Weighted clusters for the spin-1/2 XXZ model on the pendant-spin quartz net, J = (1, 1), Δ = 3

Spins 1/2 sit on the infinite quartz net with one extra site hanging from every site. Its 3D cell has six sites (A1 to A3, B1 to B3), and A2(−1,−1,0) is A2 shifted by (−1,−1,0) cells. Each cell's nine bonds form two symmetry classes:
class 1, J₁ = 1: A1–A2, A1–A2(−1,−1,0), A1–A3(0,0,1), A1–A3(0,−1,1), A2–A3, A2–A3(1,0,0) (making a connected net)
class 2, J₂ = 1: A1–B1, A2–B2, A3–B3 (to the pendant sites, making dimers)
H = Σ J (SˣᵢSˣⱼ + SʸᵢSʸⱼ + Δ SᶻᵢSᶻⱼ) counts each bond once, with Δ = 3 and ħ = 1. Bound the ground-state energy per site, e.

Bounds are rounded outwards (lower ones down, upper ones up). Gaps and percentages come from the printed numbers.

Let t₁, t₂ be the means of ⟨SˣSˣ + SʸSʸ⟩ over each class and z₁, z₂ those of ⟨SᶻSᶻ⟩ over each class. Then e = t₁ + 0.5 t₂ + 3z₁ + 1.5 z₂. One bond splits by its total Sᶻ, with levels −1.25, −0.25, 0.75. Term by term, e ≥ −(3/2) × 1.25 = −1.8750.

Any state bounds e from above. These repeat a unit along the given cell vectors, perhaps with commuting or disjoint gates on top, so that interval arithmetic can evaluate them on the infinite lattice.
optimized unit | repeated by | e ≤
twelve unentangled spins | (1,0,0) (0,1,0) (0,0,2) | −1.125 + 10⁻⁶
twelve spins with 18 commuting gates exp(−iθSᶻSᶻ), one a bond, in local axes | (1,0,0) (0,1,0) (0,0,2) | −1.1659
one 12-site cluster | (1,0,0) (0,1,0) (0,0,2) | −1.1544
one 16-site and one 8-site cluster joined by three 4-site gates | (1,2,0) (1,1,−2) (1,0,0) | −1.1620

For Anderson's cluster bound, spread one cell's total couplings, 6 for t₁, 3 for t₂, 18 for z₁ and 9 for z₂, over the matching terms in a cluster, to make an operator W. Averaged over its symmetry copies, ⟨W⟩ = 6e in the ground state, so e ≥ λ/6 for its lowest eigenvalue λ. The weights can be tuned, and other terms added with weights that cancel over equivalent places, since neither changes that average. These are six of 40 clusters tried with tuned weights, each the best trade-off of bound and simplicity in its size range, except V, picked as a weaker contrast:
I, A1 with four of its five neighbours: A1, A2(−1,−1,0), A2, A3(0,−1,1), B1
II, a class-2 bond with its four neighbours and one further site: A1, B1, A2(−1,−1,0), A2, A3(0,−1,1), A3(0,0,1), B2(−1,−1,0)
III, a class-2 bond with its four neighbours and two further sites: A1, B1, A2(−1,−1,0), A2, A3(0,−1,1), A3(0,0,1), B2(−1,−1,0), B2
IV, a class-2 bond with its four neighbours and six further sites: A1, B1, A2(−1,−1,0), A2, A3(0,−1,1), A3(0,0,1), B2(−1,−1,0), B2, B3(0,−1,1), B3(0,0,1), A2(−1,−1,1), A2(0,0,1)
V, a class-1 octagon with four of its 24 neighbours: A1, A2, A3(1,0,0), A2(1,0,0), A1(1,0,0), A2(0,−1,0), A3(0,−1,0), A2(−1,−1,0), B1, B1(1,0,0), B3(1,0,0), B3(0,−1,0)
VI, A1 with its five neighbours and eight further sites: A1, B1, A2, A3(0,0,1), A2(−1,−1,0), A3(0,−1,1), A3, A2(0,0,1), A3(0,−1,0), A2(−1,−1,1), B2, B3(0,0,1), B2(−1,−1,0), B3(0,−1,1)

The table has certified lower bounds on e, with the number of free weights in brackets. The gap is from a row's best bound to the best trial state's energy, relative to that energy's magnitude, 1.1659.
cluster | sites | bonds by class | equal weights | tuned weights | added pair terms | added four-site terms | gap | seconds
I | 5 | 3+1 | −1.2099 | −1.2099 (4) | −1.2099 (8) | −1.2099 (17) | 3.8% | 0.1
II | 7 | 4+2 | −1.2133 | −1.1822 (8) | −1.1686 (22) | −1.1677 (126) | 0.15% | 0.8
III | 8 | 4+3 | −1.2075 | −1.1795 (4) | −1.1677 (10) | −1.1675 (46) | 0.14% | 1
IV | 12 | 6+5 | −1.2138 | −1.1743 (8) | −1.1671 (34) | not run | 0.10% | 18
V | 12 | 8+4 | −1.2190 | −1.2190 (2) | −1.2056 (6) | not run | 3.4% | 1
VI | 14 | 8+5 | −1.2130 | −1.1734 (4) | −1.1670 (14) | not run | 0.094% | 17
On VI, tuned weights close 84% of the gap from −1.2130 and added pair terms 14%. The 8 sites of III beat the 12 of V by 0.0381.

Number the sites of IV from 1 to 12. Each row's terms share its weight evenly.
for | terms | equal weight | mean in a ground state of that W | tuned weight
t₁ | 1–3, 1–4 | 2 | −0.080 | 3
t₁ | 1–5, 1–6 | 2 | −0.062 | 2.1
t₁ | 5–11, 6–12 | 2 | −0.192 | 0.9
t₂ | 1–2 | 0.6 | −0.055 | 1.5
t₂ | 3–7, 4–8 | 1.2 | −0.190 | 0.1
t₂ | 5–9, 6–10 | 1.2 | −0.093 | 1.4
z₁ | 1–3, 1–4 | 6 | −0.223 | 1.5
z₁ | 1–5, 1–6 | 6 | −0.217 | 16.5
z₁ | 5–11, 6–12 | 6 | −0.243 | 0
z₂ | 1–2 | 1.8 | −0.239 | 9
z₂ | 3–7, 4–8 | 3.6 | −0.246 | 0
z₂ | 5–9, 6–10 | 3.6 | −0.228 | 0
Equal weights let t₁ be −0.192 on 5–11 but −0.062 on the equivalent 1–5. Tuning gives these two terms the weights 0.45 and 1.1, and both means become −0.056 in a mixture of the tuned W's lowest states. For total Sᶻ = 0, 1, 2, 3, 4, W's lowest levels are −7.0478, −7.0470, −7.0451, −7.0428, −6.9989, and no other sector goes below the least of them. With these rounded weights, interval Cholesky factorization proves W ≥ −7.0479, so e ≥ −1.1747. The table's −1.1743 comes from a separate certificate, with the weights tuned to seven decimals.

The best lower bound is the table's entry for VI with added pair terms, whose certificate isn't printed. So −1.1670 ≤ e ≤ −1.1659. Quantum Monte Carlo on 1296 sites at temperature 1/40 gives an uncertified −1.1663 ± 0.0002.

Retuning cluster IV, without added terms, at other values of Δ gives these bounds, beside its uncertified means:
Δ | e ≥ | t₁ | t₂ | z₁ | z₂
0 | −0.4324 | −0.28 | −0.31 | −0.04 | −0.07
1 | −0.5360 | −0.20 | −0.31 | −0.10 | −0.15
2 | −0.8246 | −0.08 | −0.13 | −0.22 | −0.23
4 | −1.5368 | −0.04 | −0.06 | −0.24 | −0.25
5 | −1.9044 | −0.03 | −0.05 | −0.25 | −0.25
7 | −2.6460 | −0.02 | −0.04 | −0.25 | −0.25
Used as a trial state at another Δ, the original ground state has energy e + (z₁ + 0.5 z₂)(Δ − 3), which can't be below that row's bound. Since e ≤ −1.1659, Δ = 5 gives z₁ + 0.5 z₂ ≥ (−1.9044 + 1.1659)/2 ≥ −0.370 and Δ = 2 gives z₁ + 0.5 z₂ ≤ (−0.8246 + 1.1659)/(−1) ≤ −0.341.